Slowest relaxation of a stirred mixture of 3 species

N particles react by
2A ⇌ 2C, k = 1 forward, 1 back
A + B ⇌ A + C, k = 3 forward, 3 back
A + B ⇌ 2C, k = 1 forward, 1 back
A + C ⇌ 2C, k = 2 forward, 2 back
2B ⇌ B + C, k = 2 forward, 2 back
at rates k·nn′/N, or k·n(n − 1)/N for like reactants. Bound the master equation's least nonzero decay rate Δ, over all compositions, as N → ∞.

All bounds are rounded outwards (lower ones down, upper ones up). The percentage width comes from the printed bounds.

Write dp/dt = −Hp/N. Detailed balance holds at A:B:C = 1:1:1, so H is similar to a sum of positive terms hᵢⱼ, one for each pair of particles. Two particles: H = [[2,0,0,−2], [0,4,−3,−2], [0,−3,5,−4], [−2,−1,−2,8]] on AA,AB,AC,CC; H = [[4,−2], [−4,2]] on BB,BC. So a pair term has norm at most 10.084.

Upper bounds. The fractions obey a′ = −2a² − ab − 2ac + 5c², b′ = −4ab + 3ac − 2b² + 2bc + c², c′ = 2a² + 5ab − ac + 2b² − 2bc − 6c². Near an equilibrium, linear observables are eigenfunctions up to an error of order 1/√N, so each nonzero eigenvalue x of the linearized dynamics is at least Δ. Its matrix is minus the Jacobian. For example, by composition A:B:C,
1:1:1 has [[7,1,−8], [1,6,−7], [−8,−7,15]]/3, x(3x² − 28x + 41) = 0, so Δ ≤ (14 − √73)/3 ≤ 1.8187.

Lower bounds. H² sums products of pair terms that coincide (≥ 0), share one particle (T) or are disjoint (R ≥ 0). If T + tR ≥ κH for n particles and some fixed t, averaging over the n-subsets of N particles gives T + tR(n − 3)/(N − 3) ≥ κH(N − 2)/(n − 2). For large N the left side is at most H², so Δ ≥ κ/(n − 2). For n = 3, κ is the least generalized eigenvalue away from the zero mode. On the class of connected states on which H acts:
AAA,AAB,AAC,ABB,ABC,ACC,BBB,BBC,BCC,CCC: H = [[6,0,0,0,0,−2,0,0,0,0], [0,10,−6,0,0,−2,0,0,−2,0], [0,−6,12,0,0,−4,0,0,0,−6], [0,0,0,12,−5,0,0,0,−2,0], [0,0,0,−10,11,−6,0,0,−4,−6], [−6,−2,−4,0,−3,18,0,0,0,−12], [0,0,0,0,0,0,12,−4,0,0], [0,0,0,0,0,0,−12,8,−4,0], [0,−2,0,−2,−2,0,0,−4,12,0], [0,0,−2,0,−1,−4,0,0,0,24]], T = [[24,0,0,0,6,−28,0,0,0,24], [0,82,−78,0,6,−20,0,8,−24,60], [0,−78,116,0,16,−46,0,0,12,−108], [0,0,0,120,−76,30,0,8,−16,30], [36,12,32,−152,122,−104,0,16,−26,−102], [−84,−20,−46,30,−52,260,0,0,16,−324], [0,0,0,0,0,0,120,−56,16,0], [0,8,0,8,8,0,−168,80,−56,0], [0,−24,12,−16,−13,16,48,−56,74,12], [24,20,−36,10,−17,−108,0,0,4,408]], κ = −5.649
That proves nothing.

Lower bounds on Δ as n grows. Knabe's version uses only the n-particle gap ε and the pair term's norm, and the other columns are κ/(n − 2):
n | largest matrix | gap ε of H ≥ | Knabe (ε − 10.084)/(n − 2) | t = 0 | t = 1 | t = 100 | seconds
3 | 10 | 2.083 | none | fails (≈ −5.6) | fails (≈ −5.6) | fails (≈ −5.6) | 0.01
4 | 15 | 4.029 | none | fails (≈ −2.9) | fails (≈ −1.8) | 1.56 | 0.02
5 | 21 | 5.921 | none | fails (≈ −1.7) | fails (≈ −0.57) | 1.759 | 0.02
7 | 36 | 9.63 | none | fails (≈ −0.57) | 0.410 | 1.789 | 0.03
10 | 66 | 15.13 | 0.630 | 0.113 | 0.946 | 1.802 | 0.04
15 | 136 | 24.25 | 1.08 | 0.608 | 1.28 | 1.8089 | 0.09
25 | 351 | 42.46 | 1.40 | 0.991 | 1.51 | 1.8133 | 0.7

So 1.8133 ≤ Δ ≤ 1.8187, a width of 0.30% of the upper bound. A worst state (uncertified) at n = 25, t = 100 has mean composition 34:34:32%, against 33:33:33% (100% in all before rounding) for the best equilibrium above.